Magnetization steps of spins 1 on a fan of 6 triangles

All 8 sites have spin s = 1. H = Σ J Sᵢ·Sⱼ over 13 bonds:
J = 1 on 1–2, 1–8, 2–3, 2–8, 3–4, 3–8, 4–5, 4–8, 5–6, 5–8, 6–7, 6–8, 7–8
Bound the lowest energy E(S) of each total spin. With M the total Sᶻ, which M are provably the ground state's in H − hM?

Bounds on E(S) are rounded outwards (lower ones down, upper ones up). Gaps, steps and percentages come from the printed numbers.

The polarized state has E(8) = 13×1 = 13. A magnon Σ uᵢS⁻ᵢ lowers this by ε if εuᵢ = Σⱼ J sⱼ(uᵢ − uⱼ). Here Σⱼ J sⱼ is 2 on {1,7}, 3 on {2…6} and 7 on {8}, which leads to ε(ε − 8)(ε³ − 8ε² + 19ε − 13)(ε³ − 10ε² + 31ε − 29) = 0. The largest ε is 8. With each spin split into 2s spins 1/2, magnons are bosons whose hard cores and SᶻSᶻ repulsion (J > 0) only raise the energy, so E(8 − k) ≥ 13 − 8k, and ε is the saturation field. A mode with this ε has u = 1 on {1…7} and −7 on {8}.

For S = 6, split H − 6.4M into solvable pieces, whose minima add up to a lower bound. S(A) sums the spins on the sites A, and a ⊗ b → c gives the sizes of two spins and of their sum. M′ is a piece's own M:
  0.6 S₁·S₂ − 1.2M′ is least at 1 ⊗ 1 → 1: 0.6×(−1) − 1.2×1 = −1.8; likewise S₆·S₇
  0.3 S₂·S₃ − 0.6M′ is least at 1 ⊗ 1 → 1: 0.3×(−1) − 0.6×1 = −0.9; likewise S₅·S₆
  0.8 S₃·S₄ − 1.6M′ is least at 1 ⊗ 1 → 1: 0.8×(−1) − 1.6×1 = −2.4; likewise S₄·S₅
  0.4 S₂·S(1,3) − 1.2M′ is least at 1 ⊗ 2 → 2: 0.4×(−1) − 1.2×2 = −2.8; likewise S₆·S(5,7)
  0.1 S₈·S(1,2,4,6) − 0.4M′ is least at 1 ⊗ 4 → 3: 0.1×(−5) − 0.4×3 = −1.7; likewise S₈·S(2,4,6,7)
  0.3 S₈·S(1,2,6,7) − 1.2M′ is least at 1 ⊗ 4 → 3: 0.3×(−5) − 1.2×3 = −5.1
  0.1 S₈·S(1,2,3,5,7) − 0.4M′ is least at 1 ⊗ 5 → 4: 0.1×(−6) − 0.4×4 = −2.2; likewise S₈·S(1,3,5,6,7)
  0.1 S₈·S(1,2,4,6,7) − 0.4M′ is least at 1 ⊗ 5 → 4: 0.1×(−6) − 0.4×4 = −2.2
  0.3 S₈·S(1,3,4,5,7) − 1.2M′ is least at 1 ⊗ 5 → 4: 0.3×(−6) − 1.2×4 = −6.6
  0.15 S(2,3,8)² − 0.6M′ is least at spin 1: 0.15×2 − 0.6×1 = −0.3; likewise S(5,6,8)²
  0.1 S(3,4,8)² − 0.4M′ is least at spin 1: 0.1×2 − 0.4×1 = −0.2; likewise S(4,5,8)²
Bonds in several pieces get their full J: 0.6 + 0.4 = 1 on 1–2; 2×0.3 + 4×0.1 = 1 on 1–8, 2–8; 0.4 + 2×0.3 = 1 on 2–3; 0.8 + 0.2 = 1 on 3–4; 2×0.3 + 0.2 + 2×0.1 = 1 on 3–8; 0.3 + 2×0.2 + 3×0.1 = 1 on 4–8 (and bonds equivalent by symmetry). The pieces' fields total 4×1.2 + 4×0.4 = 6.4 on 1, 7; 3×1.2 + 2×0.6 + 4×0.4 = 6.4 on 2, 6; 1.6 + 2×1.2 + 2×0.6 + 3×0.4 = 6.4 on 3, 5; 2×1.6 + 1.2 + 5×0.4 = 6.4 on 4; 2×1.2 + 2×0.6 + 7×0.4 = 6.4 on 8. Subtract the squares' s(s+1) terms, 3. The sum is −2×1.8 − 2×0.9 − 2×2.4 − 2×2.8 − 2×1.7 − 5.1 − 2×2.2 − 2.2 − 6.6 − 2×0.3 − 2×0.2 − 3 = −41.5, so at M = S, E(S) ≥ −41.5 + 6.4S.

A moment bound minimizes ⟨H⟩ requiring only ⟨O†O⟩ ≥ 0 for spin polynomials O of a given degree (at degree 3, scalars and vectors on connected sites), and that S² acts as S(S+1) in the moments used. From degree 2 it also uses two facts about a sector's lowest state: ⟨[H, Sᵢ·Sⱼ×Sₖ]⟩ = 0, and ⟨[O, [H, O]]⟩ ≥ 0 for O = Σ c Sᵢ·Sⱼ. At S = 6 the sizes are 16 (<0.1 s), 230 (0.1 s) and 1079 (2 s) moments. Certified bounds on E(S), with the pieces retuned for each S:
S | multiplets | magnons ≥ | pieces ≥ | degree 1 ≥ | degree 2 ≥ | degree 3 ≥ | trial ≤
7 | 7 | 5.000 | 4.238 | −5.607 | 4.999 | 4.999 | 5.000
6 | 28 | −3.000 | −3.017 | −8.545 | −2.001 | −2.001 | −1.999
5 | 76 | −11.000 | −7.167 | −10.873 | −4.958 | −4.803 | −4.801
4 | 154 | −19.000 | −10.400 | −12.628 | −7.264 | −7.094 | −7.074
3 | 238 | −27.000 | −12.824 | −13.832 | −8.978 | −8.792 | −8.747
2 | 280 | −35.000 | −14.445 | −14.502 | −10.122 | −9.940 | −9.902
1 | 232 | −43.000 | −14.750 | −14.645 | −10.704 | −10.552 | −10.523
0 | 91 | −51.000 | −14.750 | −14.001 | −10.681 | −10.636 | −10.634

Relative to the spectrum's width, about 13 + 10.634 = 23.634, the worst gaps to the trial energies are 171% for magnons (at S = 0), 19% for pieces (at S = 2), 45% for degree 1 (at S = 7), 0.98% for degree 2 (at S = 3) and 0.19% for degree 3 (at S = 3).

M = S is lowest wherever its trial energy − hS is below the lower bound − hS′ of every other spin S′. That proves these steps below saturation:
  M = 0 between h = 0 and −10.552 + 10.634 = 0.082
  M = 1 between h = −10.523 + 10.636 = 0.113 and −9.94 + 10.523 = 0.583
  M = 2 between h = −9.902 + 10.552 = 0.65 and −8.792 + 9.902 = 1.11
  M = 3 between h = −8.747 + 9.94 = 1.193 and −7.094 + 8.747 = 1.653
  M = 4 between h = −7.074 + 8.792 = 1.718 and −4.803 + 7.074 = 2.271
  M = 5 between h = −4.801 + 7.094 = 2.293 and −2.001 + 4.801 = 2.8
  M = 6 between h = −1.999 + 4.803 = 2.804 and 5 + 1.999 = 6.999
  M = 7 between h = 5 + 2.001 = 7.001 and 13 − 5 = 8
The widest of these, at 3/4 of the full M, spans 52% of the saturation field.